An electron in a fourfold-symmetric island with 13 facets

In nm, the crystal is cut out by z ≥ 0, x + y ≤ 9, x + y + z ≤ 12 and x + 2z ≤ 18, with their images under x → −x, y → −y and x ↔ y. Bound the lowest eigenvalue λ of the continuum −∇² with hard walls, and the confinement energy 38.1λ/m meV for an effective mass of m = 0.067 electron masses.

Bounds are rounded outwards (lower ones down, upper ones up). Gaps, percentages and energies in meV come from the printed bounds.

facet | copies | corners | area | distance from (0, 0, 9/2) | copies×area/distance
z = 0 | 1 | (0, −9, 0), (9, 0, 0), (0, 9, 0), (−9, 0, 0) | 162 | 9/2 | 36
x + y = 9 | 4 | (9, 0, 0), (0, 9, 0), (0, 9, 3), (9, 0, 3) | 27√2 | 9√2/2 | 24
x + y + z = 12 | 4 | (9, 0, 3), (0, 9, 3), (0, 6, 6), (2, 2, 8), (6, 0, 6) | 57√3/2 | 5√3/2 | 228/5
x + 2z = 18 | 4 | (2, −2, 8), (6, 0, 6), (2, 2, 8), (0, 0, 9) | 6√5 | 9√5/5 | 40/3

The volume is 243 + 324 + 285 + 72 = 924, and a ball of that volume has a lower level (Faber–Krahn), so λ ≥ 0.2703. A trial state that is constant on scaled copies of the surface gives λ ≤ π²Σ(area/distance)/(3×volume) ≈ π²×118.93/(3×924.00), at most 0.4235.

The section at height z has the area S = 162 for 0 ≤ z ≤ 3, 288 − 48z + 2z² for 3 ≤ z ≤ 6, 144 − 2z² for 6 ≤ z ≤ 8 and 1296 − 288z + 16z² for 8 ≤ z ≤ 9. By Faber–Krahn in the plane it costs at least V = (2.4048255…)²π/S, so the lowest level of −f″ + Vf is a lower bound. With each slab's least V, integrate −f″ + Vf = 0.291f downwards from f(9) = 0:

down to z | largest S | V ≥ | −f′/f
8.5 | 4.000 | 4.54 | 2.66
8 | 16.00 | 1.13 | 1.36
7.5 | 31.50 | 0.576 | 0.901
7 | 46.00 | 0.394 | 0.658
6.5 | 59.50 | 0.305 | 0.501
6 | 72.00 | 0.252 | 0.384
5.5 | 84.50 | 0.215 | 0.290
5 | 98.00 | 0.185 | 0.206
4.5 | 112.5 | 0.161 | 0.127
4 | 128.0 | 0.141 | 0.048
3.5 | 144.5 | 0.125 | −0.035
3 | 162.0 | 0.112 | −0.128
2.5 | 162.0 | 0.112 | −0.234
2 | 162.0 | 0.112 | −0.369
1.5 | 162.0 | 0.112 | −0.566
1 | 162.0 | 0.112 | −0.921
0.5 | 162.0 | 0.112 | −1.90
0 | 162.0 | 0.112 | −56

With no node, λ ≥ 0.291. Among states even under x → −x and y → −y, Liu's Crouzeix–Raviart bound (8642 faces) puts the first two levels above 0.312 and 0.647. Given the second, Lehmann–Goerisch turns each Ritz upper bound into a lower one, here with polynomials on 58 tetrahedra:

degree | functions | lower | upper | gap/upper | time
2 | 66 | 0.333 | 0.352 | 5.4% | 10 ms
3 | 235 | 0.34203 | 0.34275 | 0.21% | 30 ms
4 | 572 | 0.34234 | 0.34251 | 0.050% | 50 ms
6 | 1982 | 0.342430 | 0.342459 | 0.0085% | 0.3 s

With 0.342430 ≤ λ ≤ 0.342459, the energy is 194.725 to 194.742 meV, of which Faber–Krahn proves 79% and the slices 85%. The lowest level that is odd under x → −x lies in [0.59228, 0.59272], by the same method, so it is 142.06 to 142.33 meV higher.